A ladder of bounds on the lowest ¹A₁, ³B₂ and ¹B₂ levels of He₂H³⁺ (isosceles triangle with apex angle 90°, R = 1.25 bohr)

Two electrons move in the continuum around fixed nuclei: He(1) and He(2) are each a distance R from H, at an angle of 90°, where R = 1.25. In atomic units Ĥ = h₁ + h₂ + 1/r₁₂, with h = −∇²/2 − 2/r_He(1) − 1/r_H − 2/r_He(2). Energies omit the nuclear repulsion, 2·2/1.25 + 4/1.7678 ≈ 5.463. The point group is C2v, with He(1) at (0, 0.88, −0.18), H at (0, 0, 0.71) and He(2) at (0, −0.88, −0.18). In each of the sectors ¹A₁ (totally symmetric), ³B₂ (transforming like y) and ¹B₂, the levels are E₀ ≤ E₁ ≤ …, with each multiplet counted once. Enclose E₀.

Bounds are rounded outwards (lower ones and ρ down, upper ones up). Percentage gaps come from the printed numbers.

The simplest bound unites the centres. With the hydrogen-like g_A = −∇²/2 − 5/r_A, h = (2/5)g_He(1) + (1/5)g_H + (2/5)g_He(2), so dropping the repulsion and filling each g's shells gives at least −25 for singlets (1s²) and −15.625 for triplets (1s 2s). The states of h below −0.62 are counted by the eigenvalues above 1 of its Birman–Schwinger kernel. Expanding that in 1950 Sturmians, with a bound on the rest, shows that eigenvalue number 30 is at most 0.959, so there are only 29: 12×a₁ + 7×b₂ + 7×b₁ + 3×a₂. Gaussian orbitals |i⟩ approximate those, and 6×a₁ + 3×b₂ + a₂ + 2×b₁ more allow for correlation. Bounds on their residuals prove h ≥ Σ eᵢ|i⟩⟨i| − 0.62(1 − P), where P projects on all 41. These are the main ones used below, with their radius about the centre of charge, their mean inverse distance from each kind of centre (which shows where they sit) and their e:

orbital | √⟨r²⟩ | ⟨1/r_He(1)⟩ | ⟨1/r_H⟩ | e
1a₁ | 1.01 | 1.26 | 1.04 | −4.315
1b₂ | 1.21 | 1.41 | 0.78 | −3.568
2a₁ | 1.42 | 0.78 | 1.26 | −2.459
3a₁ | 2.1 | 0.67 | 0.65 | −1.741
2b₂ | 2.3 | 0.57 | 0.57 | −1.463
3b₂ | 2.7 | 0.52 | 0.42 | −1.369

¹A₁ has 18·19/2 (a₁⊗a₁) + 10·11/2 (b₂⊗b₂) + 9·10/2 (b₁⊗b₁) + 4·5/2 (a₂⊗a₂) = 281 configurations. ³B₂ has 18·10 (a₁⊗b₂) + 9·4 (b₁⊗a₂) = 216 configurations. ¹B₂ has 18·10 (a₁⊗b₂) + 9·4 (b₁⊗a₂) = 216 configurations. Without repulsion a configuration has its bare energy, the sum of its e. A state with an electron outside P is only known to lie above −4.315 − 0.62 = −4.935, a ceiling on every bound from these orbitals. Bazley's projection restores part of the repulsion: by Cauchy–Schwarz, 1/r₁₂ is at least the operator that is (Q r₁₂ Q)⁻¹ on a set Q of configurations and 0 elsewhere, so that replacement lowers every level.

Alone in Q, a configuration is lifted by 1/⟨r₁₂⟩, which is less than its true ⟨1/r₁₂⟩, while the others stay at their bare energies. The lowest few are:

sector | configuration | bare | ⟨r₁₂⟩ | bare + 1/⟨r₁₂⟩ | ⟨1/r₁₂⟩
¹A₁ | (1a₁)² | −4.315 − 4.315 = −8.630 | 1.306 | −7.86 | 1.01
¹A₁ | (1b₂)² | −3.568 − 3.568 = −7.136 | 1.508 | −6.47 | 0.990
¹A₁ | 1a₁ 2a₁ | −4.315 − 2.459 = −6.774 | 1.479 | −6.10 | 0.899
¹A₁ | 1a₁ 3a₁ | −4.315 − 1.741 = −6.056 | 2.055 | −5.57 | 0.708
³B₂ | 1a₁ 1b₂ | −4.315 − 3.568 = −7.883 | 1.813 | −7.33 | 0.617
³B₂ | 1b₂ 2a₁ | −3.568 − 2.459 = −6.027 | 1.814 | −5.48 | 0.637
³B₂ | 1a₁ 2b₂ | −4.315 − 1.463 = −5.778 | 2.360 | −5.35 | 0.506
³B₂ | 1a₁ 3b₂ | −4.315 − 1.369 = −5.684 | 2.709 | −5.31 | 0.442
¹B₂ | 1a₁ 1b₂ | −4.315 − 3.568 = −7.883 | 1.040 | −6.92 | 1.30
¹B₂ | 1b₂ 2a₁ | −3.568 − 2.459 = −6.027 | 1.698 | −5.44 | 0.773
¹B₂ | 1a₁ 2b₂ | −4.315 − 1.463 = −5.778 | 2.334 | −5.35 | 0.560
¹B₂ | 1a₁ 3b₂ | −4.315 − 1.369 = −5.684 | 2.691 | −5.31 | 0.494

With Q made of all configurations of the lowest orbitals (12 s in all), each sector's first two levels are bounded as follows:

orbitals | size of Q in ¹A₁ | E₀ ≥ | E₁ ≥ | size of Q in ³B₂ | E₀ ≥ | E₁ ≥ | size of Q in ¹B₂ | E₀ ≥ | E₁ ≥
1 | 1 | −7.865 | −7.136 | 0 | −7.883 | −6.027 | 0 | −7.883 | −6.027
2 | 2 | −7.834 | −6.774 | 1 | −7.332 | −6.027 | 1 | −6.922 | −6.027
3 | 4 | −7.827 | −6.396 | 2 | −7.331 | −5.778 | 2 | −6.914 | −5.778
4 | 5 | −7.824 | −6.395 | 2 | −7.331 | −5.778 | 2 | −6.914 | −5.778
6 | 12 | −7.806 | −6.377 | 4 | −7.314 | −5.778 | 4 | −6.895 | −5.778
9 | 18 | −7.804 | −6.362 | 13 | −7.310 | −5.469 | 13 | −6.872 | −5.456
13 | 34 | −7.801 | −6.360 | 21 | −7.309 | −5.461 | 21 | −6.871 | −5.449
29 | 140 | −7.794 | −6.350 | 105 | −7.305 | −5.456 | 105 | −6.859 | −5.444
35 | 202 | −7.775 | −6.328 | 152 | −7.295 | −5.448 | 152 | −6.837 | −5.439
41 | 281 | −7.759 | −6.294 | 216 | −7.286 | −5.433 | 216 | −6.783 | −5.427

For a normalized ψ of K symmetrized correlated Gaussians, λ = ⟨Ĥ⟩ is an upper bound and r = (Ĥ − λ)ψ is the residual. If λ < ρ ≤ E₁, then (Ĥ − E₀)(Ĥ − ρ) ≥ 0, which gives Temple's E₀ ≥ λ − ‖r‖²/(ρ − λ). Even with half its kinetic energy, h is certified to stay above −6.4. So with T the electrons' kinetic energy and any s > 0, Ĥ + c ≥ (T + s)/2 for c = 12.8 + s/2. Dividing the product by Ĥ + c discounts the residual's short wavelengths, and gives the weighted bound E₀ ≥ λ − μ(ρ + c)/(ρ − λ) for a certified μ ≥ 2⟨r|(T + s)⁻¹|r⟩. Both norms are rounded up far enough to cover the rounding of λ.

¹A₁ has ρ = −6.294, s = 2 and c = 13.8:

K | λ | ‖r‖² | μ | Temple's bound | weighted bound | seconds
4 | −7.658 | 5.79 | 0.135 | −11.91 | −8.401 | 0.06
8 | −7.705 | 4.61 | 0.0465 | −10.98 | −7.953 | 0.1
16 | −7.7223 | 2.40 | 0.00906 | −9.41 | −7.7700 | 0.3
32 | −7.72531 | 0.998 | 0.00136 | −8.423 | −7.73245 | 0.7
64 | −7.725767 | 0.390 | 0.000155 | −7.999 | −7.726580 | 2.4
128 | −7.7258188 | 0.158 | 1.76×10⁻⁵ | −7.837 | −7.7259111 | 8.3
256 | −7.7258244 | 0.0670 | 2.32×10⁻⁶ | −7.7727 | −7.7258366 | 33

In the last row ρ − λ = 1.4318244, so the weighted bound subtracts 2.32×10⁻⁶·7.506/1.4318244 ≤ 0.0000122.

³B₂ has ρ = −5.433, s = 2 and c = 13.8:

K | λ | ‖r‖² | μ | Temple's bound | weighted bound | seconds
4 | −7.232 | 5.65 | 0.0809 | −10.38 | −7.609 | 0.07
8 | −7.262 | 4.04 | 0.0245 | −9.48 | −7.375 | 0.1
16 | −7.2712 | 1.71 | 0.00469 | −8.202 | −7.2926 | 0.4
32 | −7.27287 | 0.773 | 0.000689 | −7.694 | −7.27601 | 0.8
64 | −7.273105 | 0.340 | 7.15×10⁻⁵ | −7.458 | −7.273431 | 2.4
128 | −7.2731293 | 0.140 | 7.55×10⁻⁶ | −7.3493 | −7.2731637 | 8.5
256 | −7.27313161 | 0.0673 | 1.16×10⁻⁶ | −7.3098 | −7.27313689 | 37

In the last row ρ − λ = 1.84013161, so the weighted bound subtracts 1.16×10⁻⁶·8.367/1.84013161 ≤ 0.00000528.

¹B₂ has ρ = −5.427, s = 2 and c = 13.8:

K | λ | ‖r‖² | μ | Temple's bound | weighted bound | seconds
4 | −6.655 | 5.42 | 0.102 | −11.07 | −7.351 | 0.07
8 | −6.686 | 3.76 | 0.0430 | −9.68 | −6.972 | 0.2
16 | −6.7044 | 2.13 | 0.00982 | −8.38 | −6.7688 | 0.3
32 | −6.7081 | 0.986 | 0.00157 | −7.478 | −6.7184 | 0.8
64 | −6.70869 | 0.353 | 0.000182 | −6.985 | −6.70988 | 2.4
128 | −6.708756 | 0.142 | 2.06×10⁻⁵ | −6.820 | −6.708891 | 8.1
256 | −6.7087622 | 0.0689 | 2.77×10⁻⁶ | −6.7626 | −6.7087803 | 31

In the last row ρ − λ = 1.2817622, so the weighted bound subtracts 2.77×10⁻⁶·8.373/1.2817622 ≤ 0.0000181.

Here are the lower bounds together. In brackets is each one's gap to the best upper bound, relative to the ionization energy (the ion's ground energy, from a separate trial function, less this level's upper bound: −4.311 + 7.725 = 3.414 for ¹A₁, −4.311 + 7.273 = 2.962 for ³B₂, −4.311 + 6.708 = 2.397 for ¹B₂).

method | ¹A₁ | ³B₂ | ¹B₂
united centres | −25 (506%) | −15.625 (282%) | −25 (763%)
bare | −8.630 (26%) | −7.883 (21%) | −7.883 (49%)
Bazley, one configuration | −7.865 (4.1%) | −7.332 (2.0%) | −6.922 (8.9%)
Bazley, 41 orbitals | −7.759 (0.97%) | −7.286 (0.43%) | −6.783 (3.1%)
Temple | −7.7727 (1.4%) | −7.3098 (1.2%) | −6.7626 (2.2%)
weighted | −7.7258366 (0.00036%) | −7.27313689 (0.00018%) | −6.7087803 (0.00076%)
E₀ ∈ | [−7.7258366, −7.7258244] | [−7.27313689, −7.27313161] | [−6.7087803, −6.7087622]

³B₂ − ¹A₁ is in [0.45268751, 0.45270499], and the first row whose bound on ³B₂ proves that order is "Bazley, one configuration". ¹B₂ − ¹A₁ is in [1.0170441, 1.0170744], and the first row whose bound on ¹B₂ proves that order is "Bazley, one configuration". Adding at least 5.462 for the centres puts ¹A₁ above −2.264, at least 1.736 above separated ground-state He⁺ + He⁺ + H⁺ (−2 − 2 = −4). Adding at least 5.462 for the centres puts ³B₂ above −1.812, at least 2.188 above separated ground-state He⁺ + He⁺ + H⁺. The lowest triplet is ³B₂, as the same methods give ³A₁ ≥ −6.154, ³B₁ ≥ −5.849 and ³A₂ ≥ −5.258. The last trial functions have these means, which are not bounds (Σ runs over the electrons, and equivalent centres are averaged):

state | kinetic energy | r₁₂ | 1/r₁₂ | Σ1/r_He(1) | Σ1/r_H
¹A₁ | 3.418 | 1.55 | 0.802 | 2.484 | 2.011
³B₂ | 4.508 | 1.89 | 0.587 | 2.649 | 1.772
¹B₂ | 3.831 | 1.26 | 1.046 | 2.429 | 1.870